A renormalized lower bound for the spin-1 Heisenberg chain with a field along z and a field along x

Each site n ∈ ℤ has a spin Sₙ of length 1 (ħ = 1), and

H = Σₙ [Sₙ·Sₙ₊₁ − 0.5 (Sᶻₙ + Sˣₙ)].

Bound the ground-state energy per site, e, by consistent marginals that a matrix-product tensor compresses.

Bounds are rounded outwards (lower ones down, upper ones up). Gaps come from the printed numbers.

Take the matrix-product state with A(+) = [[2, 2], [−2, −2]], A(0) = [[0, 3], [3, 0]] and A(−) = [[−2, 2], [−2, 2]]. On the entries 11, 12, 22 of a symmetric M, its transfer map M → ΣAMAᵀ is [[8, 0, 17], [0, −7, 0], [17, 0, 8]], with leading eigenvalue 25. Contracting with the fixed point [[0.500, 0], [0, 0.500]] (shown rounded) on both sides gives ⟨Sₙ·Sₙ₊₁⟩ = −1.3312, ⟨Sᶻₙ⟩ = 0.0000 and ⟨Sˣₙ⟩ = 0.0000, so e ≤ −1.331. Bond dimension χ = 48 gives e ≤ −1.417. The best product state found has −1.062, which puts the correlation energy at about 0.355. Gaps to −1.417, in brackets below, are fractions of that.

Minimizing the energy over density matrices of a window whose left and right marginals agree gives e ≥ −2.00001 on 2 sites (164%), −1.526 on 3 (31%), −1.50001 on 4 (23%) and −1.449 on 5 (9.0%), the last in 10 s.

Beyond four sites, keep only ω = (1⊗W⊗1)ρ(1⊗W⊗1)ᵀ, of side 9χ², where W sends the inner spins to the product of their matrices: ++ → [[0, 0], [0, 0]], +0 → [[6, 6], [−6, −6]], +− → [[−8, 8], [8, −8]], 0+ → [[−6, −6], [6, 6]], 00 → [[9, 0], [0, 9]], 0− → [[−6, 6], [−6, 6]], −+ → [[−8, −8], [−8, −8]], −0 → [[6, −6], [6, −6]], −− → [[0, 0], [0, 0]], and so on. If R and L multiply in one more spin's matrix on the right and on the left, the next length's ω′ ⪰ 0 has tr_right ω′ = (1⊗R)ω(1⊗R)ᵀ and tr_left ω′ = (L⊗1)ω(L⊗1)ᵀ. The true state meets all these conditions whatever the tensor, so each entry below is a lower bound on e. A column ends when it stalls, closes the gap or grows costly.

sites | side of ρ | the tensor above | a χ = 3 tensor with energy −1.350
6 | 729 | −1.447 (8.5%), 0.4 s | −1.443 (7.3%), 2 s
8 | 6561 | −1.443 (7.3%), 0.6 s | −1.437 (5.6%), 4 s
12 | 3¹² | −1.442 (7.0%), 1 s | −1.434 (4.8%), 9 s
16 | 3¹⁶ | −1.442 (7.0%), 2 s | −1.434 (4.8%), 13 s
24 | 3²⁴ | not run | −1.434 (4.8%), 25 s

Compression leaves a gap of 0.017 at best in this table, 1.9 times smaller than the 0.032 of five full sites. A random χ = 2 tensor gives −1.458 (12%) on 12 sites. Altogether −1.434 ≤ e ≤ −1.417. The lower bound comes from the table's entry for 24 sites and χ = 3, and the upper from the state with χ = 48, by separate certificates that are not printed.

uncertified mean | optimum on 24 sites, χ = 3 | a trial state of large χ
Sₙ·Sₙ₊₁ | −1.3651 | −1.3535
Sᶻₙ | 0.0682 | 0.0641
Sˣₙ | 0.0682 | 0.0641